# Squares that vanish on the high-spin state: the two half-filled orbitals of AsH at 1.51 Å, taken as a triplet

AsH, with its nuclei 1.51 Å apart along z. We keep 2 electrons in 2 localized ROHF/def2-TZVP orbitals of the triplet, and freeze the other 32. Half filled in the mean field: 1 = px(As), 2 = py(As).

H = Σ h_pq E_pq + ½ Σ (pq|rs) (E_pq E_rs − δ_qr E_ps), where E_pq = a†_p↑ a_q↑ + a†_p↓ a_q↓. It is defined by these rounded integrals, in millihartree, with h_pq = h_qp and (pq|rs) = (qp|rs) = (rs|pq). Any others are zero.
h11 = −680, h22 = −680
(11|11) = 389, (11|22) = 344, (22|22) = 389
(12|12) = 22

Proved bounds are rounded outwards. Means, estimates and other approximate numbers below are rounded one at a time, so a list of them can miss its exact total in the last digit, and one that shows as zero may just be small.

The determinant |↑↑⟩, with every spin up, is the only one with its spin, so it is an exact eigenstate. Its energy is E₀ = −680 − 680 + 344 − 22 = −1038. Is it the lowest state of 2 electrons, and by how much? The aim is to decide that by writing H − E₀ as a sum of squares |A|² = A†A with nothing left over.

Diagonalizing in floating point finds no lower state, so try to prove that there is none.

## Which squares can appear

The squares must add up to zero in this state, so each A must annihilate it. Write E12 for E_pq with p = 1 and q = 2, n1 = E11 and T12 = E12 + E21. The state has no singlet pair to remove and no room to add one, so P_pp = a_p↓ a_p↑ and P_pq = a_q↓ a_p↑ + a_p↓ a_q↑ annihilate it, and so do their adjoints. No electron can move either, so E_pq − δ_pq annihilates it too. Operators that remove a triplet pair don't, so the repulsion of triplet pairs has to be disposed of in some other way. Between the pairs pq and rs it is (pr|qs) − (ps|qr), with the lower triangle
12: 322

## Cancelling the triplet repulsion

Each electron has one partner, so for any symmetric matrix λ we may subtract λ(1) + λ(2) from the repulsion of every pair if we add λ to h. With one triplet pair, half its repulsion on the diagonal of λ cancels it:
λ11 = 161, λ22 = 161

What remains is H − E₀ = Σ M_xy P_x†P_y + f. Between the pairs pq and rs, M is half of (pr|qs) + (ps|qr) for the shifted repulsion:
P11: 67
P22: 22, 67
P12: 0, 0, 22
The one-electron part f vanishes in the high-spin state. With its highest level taken as zero, it is
f = 0

## The margin

Let N_s = Σ |P_pp|² + ½ Σ_{p<q} |P_pq|² count the singlet pairs. It equals (2 − S(S + 1))/2 for total spin S, and so does the same sum for the adjoints. Call the margin of a matrix the largest γ for which its quadratic form is still a sum of squares after subtracting γ N_s. It is the lowest eigenvalue between normalized pairs, which we round down and check exactly. M has the margin 44.

## Result

So it is proved that the multiplet with S = 1 is the only ground state of this Hamiltonian, as Hund's first rule would suggest, with the energy −1038 exactly, and that every other spin lies above it by at least the amount in the table. Only these orbitals take part, and they were optimized for one spin, so this doesn't settle the molecule's own spin.
The last column comes from diagonalizing in floating point, and isn't part of the proof.

| S | N_s | lower bound on its energy minus E₀ | computed |
| --- | --- | --- | --- |
| 0 | 1 | 44 | 44.0 |

# The same method for the two half-filled orbitals of AsH at 2.25 Å, taken as a triplet

AsH, with its nuclei 2.25 Å apart along z. We keep 2 electrons in 2 localized ROHF/def2-TZVP orbitals of the triplet, and freeze the other 32. Half filled in the mean field: 1 = px(As), 2 = py(As).

H = Σ h_pq E_pq + ½ Σ (pq|rs) (E_pq E_rs − δ_qr E_ps), where E_pq = a†_p↑ a_q↑ + a†_p↓ a_q↓. It is defined by these rounded integrals, in millihartree, with h_pq = h_qp and (pq|rs) = (qp|rs) = (rs|pq). Any others are zero.
h11 = −702, h22 = −702
(11|11) = 395, (11|22) = 349, (22|22) = 395
(12|12) = 23

The determinant |↑↑⟩, with every spin up, is the only one with its spin, so it is an exact eigenstate. Its energy is E₀ = −702 − 702 + 349 − 23 = −1078. Is it the lowest state of 2 electrons, and by how much? The aim is to decide that by writing H − E₀ as a sum of squares |A|² = A†A with nothing left over.

Diagonalizing in floating point finds no lower state, so try to prove that there is none.

## Which squares can appear

The state has no singlet pair to remove and no room to add one, so P_pp = a_p↓ a_p↑ and P_pq = a_q↓ a_p↑ + a_p↓ a_q↑ annihilate it, and so do their adjoints. Operators that remove a triplet pair don't, so the repulsion of triplet pairs has to be disposed of in some other way. Between the pairs pq and rs it is (pr|qs) − (ps|qr), with the lower triangle
12: 326

## Cancelling the triplet repulsion

Each electron has one partner, so for any symmetric matrix λ we may subtract λ(1) + λ(2) from the repulsion of every pair if we add λ to h. With one triplet pair, half its repulsion on the diagonal of λ cancels it:
λ11 = 163, λ22 = 163

What remains is H − E₀ = Σ M_xy P_x†P_y + f. Between the pairs pq and rs, M is half of (pr|qs) + (ps|qr) for the shifted repulsion:
P11: 69
P22: 23, 69
P12: 0, 0, 23
The one-electron part f vanishes in the high-spin state. With its highest level taken as zero, it is
f = 0

## The margin

Let N_s = Σ |P_pp|² + ½ Σ_{p<q} |P_pq|² count the singlet pairs. It equals (2 − S(S + 1))/2 for total spin S, and so does the same sum for the adjoints. M has the margin 46.

## Result

So it is proved that the multiplet with S = 1 is the only ground state of this Hamiltonian, as Hund's first rule would suggest, with the energy −1078 exactly, and that every other spin lies above it by at least the amount in the table. Only these orbitals take part, and they were optimized for one spin, so this doesn't settle the molecule's own spin.
The last column comes from diagonalizing in floating point, and isn't part of the proof.

| S | N_s | lower bound on its energy minus E₀ | computed |
| --- | --- | --- | --- |
| 0 | 1 | 46 | 46.0 |

# The same method for the two half-filled orbitals of AsH at 3.15 Å, taken as a triplet

AsH, with its nuclei 3.15 Å apart along z. We keep 2 electrons in 2 localized ROHF/def2-TZVP orbitals of the triplet, and freeze the other 32. Half filled in the mean field: 1 = px(As), 2 = py(As).

H = Σ h_pq E_pq + ½ Σ (pq|rs) (E_pq E_rs − δ_qr E_ps), where E_pq = a†_p↑ a_q↑ + a†_p↓ a_q↓. It is defined by these rounded integrals, in millihartree, with h_pq = h_qp and (pq|rs) = (qp|rs) = (rs|pq). Any others are zero.
h11 = −731, h22 = −731
(11|11) = 400, (11|22) = 354, (22|22) = 400
(12|12) = 23

The determinant |↑↑⟩, with every spin up, is the only one with its spin, so it is an exact eigenstate. Its energy is E₀ = −731 − 731 + 354 − 23 = −1131. Is it the lowest state of 2 electrons, and by how much? The aim is to decide that by writing H − E₀ as a sum of squares |A|² = A†A with nothing left over.

Diagonalizing in floating point finds no lower state, so try to prove that there is none.

## Which squares can appear

The state has no singlet pair to remove and no room to add one, so P_pp = a_p↓ a_p↑ and P_pq = a_q↓ a_p↑ + a_p↓ a_q↑ annihilate it, and so do their adjoints. Operators that remove a triplet pair don't, so the repulsion of triplet pairs has to be disposed of in some other way. Between the pairs pq and rs it is (pr|qs) − (ps|qr), with the lower triangle
12: 331

## Cancelling the triplet repulsion

Each electron has one partner, so for any symmetric matrix λ we may subtract λ(1) + λ(2) from the repulsion of every pair if we add λ to h. With one triplet pair, half its repulsion on the diagonal of λ cancels it:
λ11 = 165.5, λ22 = 165.5

What remains is H − E₀ = Σ M_xy P_x†P_y + f. Between the pairs pq and rs, M is half of (pr|qs) + (ps|qr) for the shifted repulsion:
P11: 69
P22: 23, 69
P12: 0, 0, 23
The one-electron part f vanishes in the high-spin state. With its highest level taken as zero, it is
f = 0

## The margin

Let N_s = Σ |P_pp|² + ½ Σ_{p<q} |P_pq|² count the singlet pairs. It equals (2 − S(S + 1))/2 for total spin S, and so does the same sum for the adjoints. M has the margin 46.

## Result

So it is proved that the multiplet with S = 1 is the only ground state of this Hamiltonian, as Hund's first rule would suggest, with the energy −1131 exactly, and that every other spin lies above it by at least the amount in the table. Only these orbitals take part, and they were optimized for one spin, so this doesn't settle the molecule's own spin.
The last column comes from diagonalizing in floating point, and isn't part of the proof.

| S | N_s | lower bound on its energy minus E₀ | computed |
| --- | --- | --- | --- |
| 0 | 1 | 46 | 46.0 |

# The same method for the three half-filled orbitals of FeAl at 1.99 Å, taken as a quartet

FeAl, with its nuclei 1.99 Å apart along z. We keep 3 electrons in 3 localized ROHF/def2-TZVP orbitals of the quartet, and freeze the other 36. Half filled in the mean field: 1 = σ′(Fe–Al), 2 = px(Al), 3 = dz²(Fe).

H = Σ h_pq E_pq + ½ Σ (pq|rs) (E_pq E_rs − δ_qr E_ps), where E_pq = a†_p↑ a_q↑ + a†_p↓ a_q↓. It is defined by these rounded integrals, in millihartree, with h_pq = h_qp and (pq|rs) = (qp|rs) = (rs|pq). Any others are zero.
h11 = −717, h22 = −671, h33 = −981, h13 = −46
(11|11) = 260, (11|22) = 233, (11|33) = 266, (22|22) = 260, (22|33) = 254, (33|33) = 786
(12|12) = 17, (13|13) = 12, (23|23) = 4
(11|13) = 11, (22|13) = 8, (33|13) = 58
(12|23) = −2

The determinant |↑↑↑⟩, with every spin up, is the only one with its spin, so it is an exact eigenstate. Its energy is E₀ = −717 − 671 − 981 + 233 + 266 + 254 − 17 − 12 − 4 = −1649. Is it the lowest state of 3 electrons, and by how much? The aim is to decide that by writing H − E₀ as a sum of squares |A|² = A†A with nothing left over.

Diagonalizing in floating point finds no lower state, so try to prove that there is none.

## Which squares can appear

The state has no singlet pair to remove and no room to add one, so P_pp = a_p↓ a_p↑ and P_pq = a_q↓ a_p↑ + a_p↓ a_q↑ annihilate it, and so do their adjoints. Operators that remove a triplet pair don't, so the repulsion of triplet pairs has to be disposed of in some other way. Between the pairs pq and rs it is (pr|qs) − (ps|qr), with the lower triangle
12: 216
13: 0, 254
23: −10, 0, 250

## Cancelling the triplet repulsion

Each electron has two partners, so for any symmetric matrix λ we may subtract λ(1) + λ(2) from the repulsion of every pair if we add 2 λ to h. With three orbitals, λ has just as many elements as the triplet matrix, and cancels it exactly. The diagonal needs λ_pp + λ_qq = (pp|qq) − (pq|pq), and the rest λ_pq = (pq|rr) − (pr|rq), where r is the third orbital:
λ11 = 110, λ22 = 106, λ33 = 144, λ13 = 10

What remains is H − E₀ = Σ M_xy P_x†P_y + f. Between the pairs pq and rs, M is half of (pr|qs) + (ps|qr) for the shifted repulsion:
P11: 40
P22: 17, 48
P33: 12, 4, 498
P12: 0, 0, 0, 17
P13: 1, −2, 48, 0, 12
P23: 0, 0, 0, −2, 0, 4
The one-electron part f vanishes in the high-spin state. With its highest level taken as zero, it is
f = 272 − 38 n1 − 234 n3 − 26 T13

## Paying for the one-electron part

Let N_s = Σ |P_pp|² + ½ Σ_{p<q} |P_pq|² count the singlet pairs. It equals (3.75 − S(S + 1))/2 for total spin S, and so does the same sum for the adjoints. M has the margin 7.3, but f favours pairing the electrons in its lowest eigenvectors, and has to be paid for first.

The squares of the adjoints supply one-electron terms. For different p, q and r,
P_pp P_pp† − P_pp† P_pp = 1 − n_p
P_pq P_pq† − P_pq† P_pq = 2 − n_p − n_q
P_pq P_pp† − P_pp† P_pq = −E_pq
P_rq P_rp† − P_rp† P_rq = −E_pq
So look for a symmetric Q with Σ Q_xy (P_y P_x† − P_x† P_y) = f, up to a multiple of the fixed number of electrons. Then what remains is Σ Q_xy P_y P_x† + Σ (M − Q)_xy P_x†P_y. The simplest solution pays for each level with its own P_pp, and for each hop with the P_pp of the lower of its two orbitals:
Q(P11, P11) = 38, Q(P33, P33) = 234, Q(P33, P13) = 26
Q has the margin −5.7 and M − Q has −4.1, so H − E₀ ≥ −9.8 N_s.

There are more unknowns than equations, so the other pairs can share the load. A numerical search for the largest total margin reaches about 5.2 (computed, not proved), and its rounded Q is
Q(P11, P11) = 33, Q(P22, P22) = 2, Q(P33, P33) = 229, Q(P13, P13) = 7, Q(P11, P22) = 7, Q(P11, P33) = 9, Q(P11, P13) = 1, Q(P22, P33) = 1, Q(P33, P13) = 25
Q has the margin 0 and M − Q has 4.4, so H − E₀ ≥ 4.4 N_s.

## Result

So it is proved that the multiplet with S = 3/2 is the only ground state of this Hamiltonian, as Hund's first rule would suggest, with the energy −1649 exactly, and that every other spin lies above it by at least the amount in the table. Only these orbitals take part, and they were optimized for one spin, so this doesn't settle the molecule's own spin.
The last column comes from diagonalizing in floating point, and isn't part of the proof.

| S | N_s | lower bound on its energy minus E₀ | computed |
| --- | --- | --- | --- |
| 1/2 | 1.5 | 6.6 | 8.2 |